Grand potential of free fermions on a three-dimensional net with coordination 4 and 6 at T = 1/4

The infinite net has sites A, B and C in each cell (r₁,r₂,r₃). The bonds are A–A(0,0,1), A–B(1,0,0), A–C, A–C(0,0,−1), A–C(0,1,−1), B–C, B–C(0,1,0), B–C(0,1,−1) and their translates, where a bare letter means cell 0. Spinless fermions hop with the one-particle matrix h, whose elements are −1 on every bond, at zero chemical potential. With Boltzmann's constant 1, bound W = −T ln 2 − Ω, where Ω is the grand potential per site.

Bounds are rounded outwards (lower ones down, upper ones up), and the gaps between them come from the printed numbers.

Over h's eigenvalues ε, Ω = ⟨ε⟩/2 − T⟨ln 2cosh(ε/2T)⟩. So W is the mean of g(x) = (1/4) ln cosh(2√x) over the spectrum of x = h². As a sum of T ln(1 + x/ν²) over Matsubara frequencies ν, g has derivatives of alternating sign. The largest absolute row sum of h is 6, so x ≤ 36.

Summing the squares in a row of hᵏ gives the diagonal of h²ᵏ.
At A, h²: 6×1² = 6; h⁴: 6² + 3×2² + 22×1² = 70; h⁶: 3×13² + 2×11² + 9² + 4×4² + 2×3² + 33×2² + 24×1² = 1068; h⁸: 70² + 3×32² + 2×28² + 4×25² + 2×23² + 4×20² + 2×19² + 6×18² + 2×14² + 12² + 2×8² + 4×7² + 14×6² + 22×4² + 32×3² + 21×2² + 22×1² = 19474.
At B, h²: 4×1² = 4; h⁴: 4² + 3×2² + 14×1² = 42; h⁶: 3×11² + 9² + 3×4² + 25×2² + 20×1² = 612; h⁸: 42² + 3×32² + 8×19² + 4×18² + 2×14² + 2×8² + 2×7² + 13×6² + 11×4² + 22×3² + 32×2² + 32×1² = 10640.
At C, h²: 6×1² = 6; h⁴: 6² + 6×2² + 12×1² = 72; h⁶: 3×13² + 3×11² + 6×4² + 4×3² + 17×2² + 32×1² = 1102; h⁸: 72² + 2×37² + 4×36² + 2×23² + 4×20² + 6×18² + 12² + 4×9² + 2×8² + 4×7² + 17×6² + 11×4² + 26×3² + 19×2² + 40×1² = 19638.

For k = 0, 1, …, the moments mₖ = ⟨xᵏ⟩ begin 1, 16/3, 184/3, 2782/3, 16584, 332752, 21710974/3, 166668344. The means of (36 − x)xᵏ begin 92/3, 392/3, 3842/3, 16800, 264272, 14226242/3.

A Gauss, Radau or Lobatto rule replaces the spectrum by a few weighted nodes with the same moments up to order K, fixing none, one or both ends of x's range as nodes. The others are the roots of a polynomial that is orthogonal under the weight which vanishes at those ends. The rule integrates a Hermite interpolant of g, whose remainder has one sign, so rules with a node at 0 give lower bounds and the others upper bounds.
K = 1: Lobatto gives (23/27) g(0) + (4/27) g(36), so W ≥ 0.418.
   Gauss gives g(16/3), so W ≤ 0.982.
K = 2: Radau gives (37/69) g(0) + (32/69) g(23/2), so W ≥ 0.705.
   Radau gives 0.9662 g(98/23) + (37/1095) g(36) ≈ 0.830 + 0.096, so W ≤ 0.926.
K = 3: Lobatto gives (925/1921) g(0) + 0.5089 g(1921/196) + 0.009607 g(36) ≈ 0 + 0.708 + 0.027, so W ≥ 0.735.
   Gauss, from the roots of 4x² − 73x + 144, gives (128/165) g(9/4) + (37/165) g(16) ≈ 0.448 + 0.410, so W ≤ 0.858.
K = 4: Radau, from the roots of 2664x² − 71036x + 353711, gives 0.39084 g(0) + 0.51245 g(6.6256) + 0.096711 g(20.04) ≈ 0 + 0.5707 + 0.1997, so W ≥ 0.770.
   Radau, from the roots of 49950x² − 782684x + 1248959, gives 0.71407 g(1.803) + 0.28227 g(13.87) + 0.0036565 g(36) ≈ 0.357 + 0.477 + 0.010, so W ≤ 0.844.
K = 5: Lobatto, from the roots of x² − 23.449x + 101.25, gives 0.3626 g(0) + 0.4987 g(5.707) + 0.1372 g(17.74) + 0.001464 g(36) ≈ 0 + 0.509 + 0.265 + 0.004, so W ≥ 0.778.
   Gauss, from the roots of 414733x³ − 14092116x² + 110421680x − 109194914, gives 0.59755 g(1.153) + 0.35438 g(10.01) + 0.048068 g(22.81) ≈ 0.2193 + 0.4992 + 0.1065, so W ≤ 0.825.

Gaps are relative to the last row's midpoint, W ≈ 0.805, and some odd K are skipped.
K | W ≥ | W ≤ | gap/W
6 | 0.790 | 0.821 | 3.9%
7 | 0.793 | 0.814 | 2.6%
8 | 0.798 | 0.812 | 1.7%
10 | 0.8017 | 0.8081 | 0.80%
12 | 0.8030 | 0.8062 | 0.40%
14 | 0.8037 | 0.8053 | 0.20%
These rules and 14 exact moments took 0.4 s. The high-temperature series begins 8/3 − 184/9 + 44512/135 − 751808/105 ≈ −6848, with growing terms. Over a range of T, K = 8 gives:
T | W ≥ | W ≤
1 | 0.493513 | 0.493534
1/2 | 0.6768 | 0.6785
1/4 | 0.798 | 0.812
1/8 | 0.863 | 0.894
1/16 | 0.895 | 0.938

Now reverse the hopping's sign on the bond A–C and its translates.
At A, h²: 6×1² = 6; h⁴: 6² + 2² + 22×1² = 62; h⁶: 4×11² + 2×9² + 4² + 20×2² + 26×1² = 768.
At B, h²: 4×1² = 4; h⁴: 4² + 2² + 14×1² = 34; h⁶: 3×9² + 7² + 10×2² + 20×1² = 352.
At C, h²: 6×1² = 6; h⁴: 6² + 2×2² + 12×1² = 56; h⁶: 2×11² + 3×9² + 7² + 2×3² + 11×2² + 34×1² = 630.
The moments become 1, 16/3, 152/3, 1750/3, 7592, 323816/3, …, first differing at m₂. With the same K for both models, it takes K = 6 to prove that this lowers Ω, by W ≥ 0.830 against the old bound, W ≤ 0.821.